Bounds on the charge dispersion of a superconducting island with Josephson energy −25 cos φ − 5 cos 2φ + 0.6 cos 3φ

A superconducting island has H = 4(n − g)² + V in units of its charging energy e²/2C, with V = −25 cos φ − 5 cos 2φ + 0.6 cos 3φ. The phase φ has period 2π, and n = −i d/dφ counts Cooper pairs, with no cut-off. The offset charge is g. V has a local minimum of −29.4 at φ = 0; a local minimum of 19.4 at φ = π; local maxima of 19.4 at φ ≈ ±2.99. Bound the charge dispersion, Δ, which is the ground energy at g = ½ minus that at g = 0.

Bounds, including derived ones, are rounded outwards (lower ones down, upper ones up). The relative width of Δ's interval comes from the printed numbers.

Gauging g away makes ψ periodic at g = 0 and antiperiodic at g = ½. Let E₀ be the lowest periodic level, and E₊ and E₋ the lowest even and odd antiperiodic ones, so that Δ = min(E₊, E₋) − E₀. In z = cos φ, V = 2.4z³ − 10z² − 26.8z + 5. Each of these states has the sign of a known function G, so μₜ = ∫zᵗ Gψ dφ are moments of a positive measure (Handy and Bessis). Write (H − E)Gh = GR, with primes for d/dz. Then ∫GRψ = 0 for h = zᵗ is their recursion, and their Hankel minors are nonnegative.
For E₀, with G = 1 and μ₀ = 1:
  R = (4z² − 4)h″ + 4zh′ + (2.4z³ − 10z² − 26.8z + 5 − E)h
  2.4μₜ₊₃ − 10μₜ₊₂ − 26.8μₜ₊₁ + [(4t² + 5) − E]μₜ − 4t(t − 1)μₜ₋₂ = 0
  μ₃ = (−25 + 5E + 134μ₁ + 50μ₂)/12
  μ₄ = (−625 + 125E + 3080μ₁ + 30Eμ₁ + 2054μ₂)/72
  μ₅ = (−24235 + 5135E + 130868μ₁ + 750Eμ₁ + 67670μ₂ + 180Eμ₂)/432
For E₊, with G = cos(φ/2) and μ₀ = 1:
  R = (4z² − 4)h″ + (8z − 4)h′ + (2.4z³ − 10z² − 26.8z + 6 − E)h
  2.4μₜ₊₃ − 10μₜ₊₂ − 26.8μₜ₊₁ + [2(2t² + 2t + 3) − E]μₜ − 4tμₜ₋₁ − 4t(t − 1)μₜ₋₂ = 0
  μ₃ = (−30 + 5E + 134μ₁ + 50μ₂)/12
  μ₄ = (−630 + 125E + 2930μ₁ + 30Eμ₁ + 2054μ₂)/72
  μ₅ = (−26370 + 5135E + 128558μ₁ + 750Eμ₁ + 66050μ₂ + 180Eμ₂)/432
For E₋, with G = sin(φ/2) and μ₀ = 1:
  R = (4z² − 4)h″ + (8z + 4)h′ + (2.4z³ − 10z² − 26.8z + 6 − E)h
  2.4μₜ₊₃ − 10μₜ₊₂ − 26.8μₜ₊₁ + [2(2t² + 2t + 3) − E]μₜ + 4tμₜ₋₁ − 4t(t − 1)μₜ₋₂ = 0
  μ₃ = (−30 + 5E + 134μ₁ + 50μ₂)/12
  μ₄ = (−870 + 125E + 2930μ₁ + 30Eμ₁ + 2054μ₂)/72
  μ₅ = (−32370 + 5135E + 125678μ₁ + 750Eμ₁ + 66050μ₂ + 180Eμ₂)/432

An h with R > 0 contradicts this, and so excludes E. For G = 1 and E = −20,
  h = −z³ − 0.7z + 0.03
  h′ = −3z² − 0.7
  h″ = −6z
  R = −2.4z⁶ + 10z⁵ + 25.12z⁴ − 53.928z³ + 18.46z² + 2.896z + 0.75
R is positive for −1 < z < 1, with minimum 0.065 at z ≈ 0.867. Here h changes sign at z ≈ 0.0427. Kept only where h < 0, so that hR < 0, the test function is a trial state of energy below E, so E₀ < −20.
For G = cos(φ/2) and E = −20.916,
  h = z⁷ + 100z⁶ + 500z⁵ + 1600z⁴ + 3760z³ + 6120z² + 6090z + 2730
  h′ = 7z⁶ + 600z⁵ + 2500z⁴ + 6400z³ + 11280z² + 12240z + 6090
  h″ = 42z⁵ + 3000z⁴ + 10000z³ + 19200z² + 22560z + 12240
  R = 2.4z¹⁰ + 230z⁹ + 173.2z⁸ − 3589.084z⁷ − 912.4z⁶ + 5098z⁵ + 1713.6z⁴ − 2279.84z³ − 826.08z² + 274.44z + 160.68
R is positive for −1 < z < 1, with minimum 16 at z ≈ 0.584. As h > 0 too, the local energy E + R/h exceeds E, and E₊ > −20.916 (Barta).
The table has the best bounds found as more moments are used, each with an exactly checked h. Diagonalization guides the search for E.

moments up to | E₀ | E₊ | E₋ | Δ | seconds
z⁴ | [−27.5, 5.1] | [−26.7, −9.5] | [−22.8, 16.8] | ≤ 18 | 0.1
z⁶ | [−21.8, −20.1] | [−21.5, −20.55] | [−7.8, −2.8] | ≤ 1.25 | 0.1
z⁸ | [−20.933, −20.889] | [−20.919, −20.903] | [−5.01, −4.86] | ≤ 0.03 | 0.1
z¹⁰ | [−20.90946, −20.90929] | [−20.909335, −20.909323] | [−4.92235, −4.92188] | ≤ 0.000137 | 0.2
z¹² | [−20.9093744, −20.9093699] | [−20.9093293, −20.9093277] | [−4.922109, −4.922093] | [0.0000406, 0.0000467] | 0.2
z¹⁶ | [−20.9093722030, −20.9093722023] | [−20.9093286072, −20.9093286064] | [−4.9221015088, −4.9221015081] | [0.0000435951, 0.0000435966] | 0.3

The last interval for Δ has a width of 3.4×10⁻⁵ times its midpoint. At g = ½ the ground state is even about φ = 0 in this gauge, and the first excitation energy lies in [15.9872270976, 15.9872270991].

The same method gives Δ as the capacitance is scaled, with V and the unit of energy kept. The factors 2 and 3 were not tried, as diagonalization gives too small a Δ there.

factor | Δ
0.5 | [0.00482148, 0.00482220]
1 | [0.0000435951, 0.0000435966]